Blume–Capel model on the hyperkagome lattice, with J₁, J₂′, h and D

The infinite hyperkagome lattice has sites (1,−1,−1), (2,0,−1), (−1,1,−1), (1,0,0), (0,1,0), (−1,2,0), (−1,−1,1), (0,0,1), (2,2,1), (0,−1,2), (2,1,2), (1,2,2), repeated with periods (4,0,0), (0,4,0) and (0,0,4), with metric R² = x² + y² + z². Each site has a spin S = 0 or ±1, and H = Σ J SᵢSⱼ + Σ D Sᵢ² − Σ h Sᵢ, counting each pair once, with couplings labelled by symmetry class.

class | R² | example | pairs per site
1 | 2 | (1,0,0) to (0,1,0) | 2
2′ | 6 | (1,0,0) to (−1,−1,1) | 1

Bound the ground-state energy per site, E₀, for (J₁, J₂′, h, D) = (10, 6, 1, 13), (4, 2, 5, 2), (−20, 22, 6, 13) and (−4, 1, 1, 1).

With spatial averages M = ⟨S⟩, Q = ⟨S²⟩ and C = ⟨SᵢSⱼ⟩, the energy per site is E = 2J₁C₁ + J₂′C₂′ − hM + DQ. An inequality that holds in every state of a small cluster can be averaged over all the cluster's symmetry images. That makes it a linear constraint on these moments in any configuration, periodic or not. Below, a, b, c, … are the values on a cluster's sites, in order, and brackets give the classes of their pairs. Each step adds a constraint that the last optimum violates, and minimizes E again. The steps were picked from a wider search, with the final certificate known.

For (10, 6, 1, 13), E = −M + 13Q + 20C₁ + 6C₂′. Term by term, E ≥ −27 at the moments (M, Q, C₁, C₂′) = (1, 0, −1, −1).
On the site a (1,0,0), the integer N = a has ⟨N⟩ = M and ⟨N²⟩ = Q, so N(N−1) ≥ 0 gives L₁ = −M + Q ≥ 0. It was −1 at the last optimum; now linear programming gives E ≥ −26 at (0, 0, −1, −1).
On (1,0,0), (0,1,0) [in class 1], (a+b)(a+b+1) ≥ 0 gives L₂ = M + Q + C₁ ≥ 0. It was −1; now E ≥ −20 at (1/2, 1/2, −1, −1).
On the sites of L₂, (a+b)(a+b−1) ≥ 0 gives L₃ = −M + Q + C₁ ≥ 0. It was −1; now E ≥ −13 at (0, 1, −1, −1).
On the triangle a (1,−1,−1), b (1,0,0), c (0,1,0) [ab, bc in class 1; ac in 2′], (a+b+c)(a+b+c−1) ≥ 0 gives L₄ = −3M + 3Q + 4C₁ + 2C₂′ ≥ 0. It was −3; now E ≥ −4 at (0, 1, −1, 1/2).
On (1,0,0), (0,1,0), (0,0,1) [all pairs in class 1], (a+b+c)(a+b+c−1) ≥ 0 gives L₅ = −M + Q + 2C₁ ≥ 0. It was −1, but (−1/3, 1, −2/3, −2/3) still reaches −4.
On the sites of L₄, (a+b+c)(a+b+c+1) ≥ 0 gives L₆ = 3M + 3Q + 4C₁ + 2C₂′ ≥ 0. It was −2; now E ≥ 0 at (0, 0, 0, 0).
The certificate is E = L₄ + 4L₅ + 2L₆, in which no term is negative. From above, a search of periodic cells suggests S = −1 at (0,1,0), (3,3,1), (1,2,2), (2,0,3); S = +1 at (1,0,0), (2,2,1), (0,3,2), (3,1,3); otherwise S = 0, with periods (4,0,0), (0,4,0), (0,0,4) (12-site cell). Per cell SᵢSⱼ sums to −8 over 24 and −4 over 12 pairs, and the moments are (0, 2/3, −1/3, −1/3), so E₀ = 0.
Relative to the ordering energy (a uniformly random configuration’s energy minus this one’s), 26/3, the gap went 312%, 300%, 231%, 150%, 46%, 46%, 0, and dropping one constraint reopens it to 23% (L₄), 46% (L₅) or 46% (L₆).

For (4, 2, 5, 2), E = −5M + 2Q + 8C₁ + 2C₂′. With L₁ to L₆, E ≥ −3 at (1, 1, 0, 0).
The certificate is E + 3 = L₄ + 2L₅ + 3(1 − Q). Take S = −1 where 2x + y ≡ 2, 3 mod 4; otherwise S = +1 (12-site cell). Per cell SᵢSⱼ sums to −8 over 24 and −4 over 12 pairs, and the moments are (1/3, 1, −1/3, −1/3), so E₀ = −3.
Relative to the ordering energy, 4/3 + 3 = 13/3, dropping one constraint reopens the gap to 46% (L₄) or 46% (L₅).

For (−20, 22, 6, 13), E = −6M + 13Q − 40C₁ + 22C₂′. With L₁ to L₆, E ≥ −62 at (0, 0, 1, −1).
On (1,0,0), (−1,−1,1) [in class 2′], (a+b)(a+b−1) ≥ 0 gives L₇ = −M + Q + C₂′ ≥ 0. It was −1; now E ≥ −329/6 at (−5/6, 1/6, 1, −1).
On the sites of L₇, (a+b)(a+b+1) ≥ 0 gives L₈ = M + Q + C₂′ ≥ 0. It was −5/3; now E ≥ −49 at (0, 1, 1, −1).
On the sites of L₄, (a−b+c)(a−b+c−1) ≥ 0 gives L₉ = −M + 3Q − 4C₁ + 2C₂′ ≥ 0. It was −3; now E ≥ −21 at (−1, 1, 1, 0).
On the sites of L₄, −ab + ac − bc ≥ −1 in all 3³ states, so L₁₀ = 1 − 2C₁ + C₂′ ≥ 0. It was −1; now E ≥ −13 at (1, 1, 1/2, 0).
On the sites of L₇, −a − b + ab ≥ −1 in all 3² states, so L₁₁ = 1 − 2M + C₂′ ≥ 0. It was −1; now E ≥ −51/4 at (1/4, 3/4, 1/4, −1/2).
The certificate is E + 51/4 = (7/4)L₇ + (15/4)L₉ + (25/2)L₁₀ + (1/4)L₁₁. Take S = −1 at (1,−2,−2), (0,−1,−2), (2,5,−2), (1,3,−1), (2,4,−1), (−1,−2,0), (−2,−2,1), (6,−2,1), (−1,−1,1), (3,−1,1), (2,2,1), (−2,1,2), (2,1,2), (1,2,2), (1,2,6), (0,3,6), (1,3,7); S = 0 at (1,2,−2), (1,−1,−1), (3,5,−1), (7,−2,0), (3,2,0), (1,4,0), (5,4,0), (2,−2,1), (0,0,1), (4,0,1), (−2,2,1), (7,3,1), (0,3,2), (−2,0,3), (2,0,3), (3,5,3), (1,−2,6); otherwise S = +1, with periods (4,0,4), (0,8,0), (−4,0,8) (72-site cell). Per cell SᵢSⱼ sums to 52 over 144 and −20 over 72 pairs, and the moments are (7/24, 55/72, 13/36, −5/18), so −51/4 ≤ E₀ ≤ −99/8. The gap, (7/4)·(7/36) + (1/4)·(5/36) = 3/8, comes from L₇ = 7/36 and L₁₁ = 5/36. The search did not close it.
Relative to the ordering energy, 26/3 + 99/8 = 505/24, the gap went 236%, 202%, 174%, 41%, 3.0%, 1.8%, and dropping one constraint widens it to 3.4% (L₇), 36% (L₉), 41% (L₁₀) or 3.0% (L₁₁). The simpler choice of S = −1 at (0,3,−2), (1,3,−1), (1,0,0), (0,1,0), (1,4,0), (0,0,1), (3,3,1), (0,0,5); S = 0 at (1,2,−2), (2,0,−1), (−1,2,0), (2,2,1), (0,4,1), (0,−1,2), (−2,0,3), (0,1,4); otherwise S = +1, with periods (4,0,4), (0,4,4), (4,4,−4) (36-site cell) has moments (1/3, 7/9, 7/18, −2/9), so the certificate's nonzero terms are L₇ = 2/9 and L₁₁ = 1/9, and it lies (7/4)·(2/9) + (1/4)·(1/9) = 5/12 above the lower bound.

For (−4, 1, 1, 1), E = −M + Q − 8C₁ + C₂′. With L₁ to L₁₁, E ≥ −7 at (1, 1, 1, 1).
The certificate is E + 7 = (1/2)L₉ + (1/2)(1 − M) + (1/2)(1 − Q) + 6(1 − C₁). Take S = +1 everywhere. Per cell SᵢSⱼ sums to 24 over 24 and 12 over 12 pairs, which matches the optimum, so E₀ = −7.
For general couplings the multipliers are J₂′/2 on L₉, (2h − J₂′)/2 on (1 − M), (3J₂′ − 2D)/2 on (1 − Q) and −2J₁ − 2J₂′ on (1 − C₁). Varying h alone, the proof holds for h ≥ 1/2.

The searches whose results were kept took 0.7 s.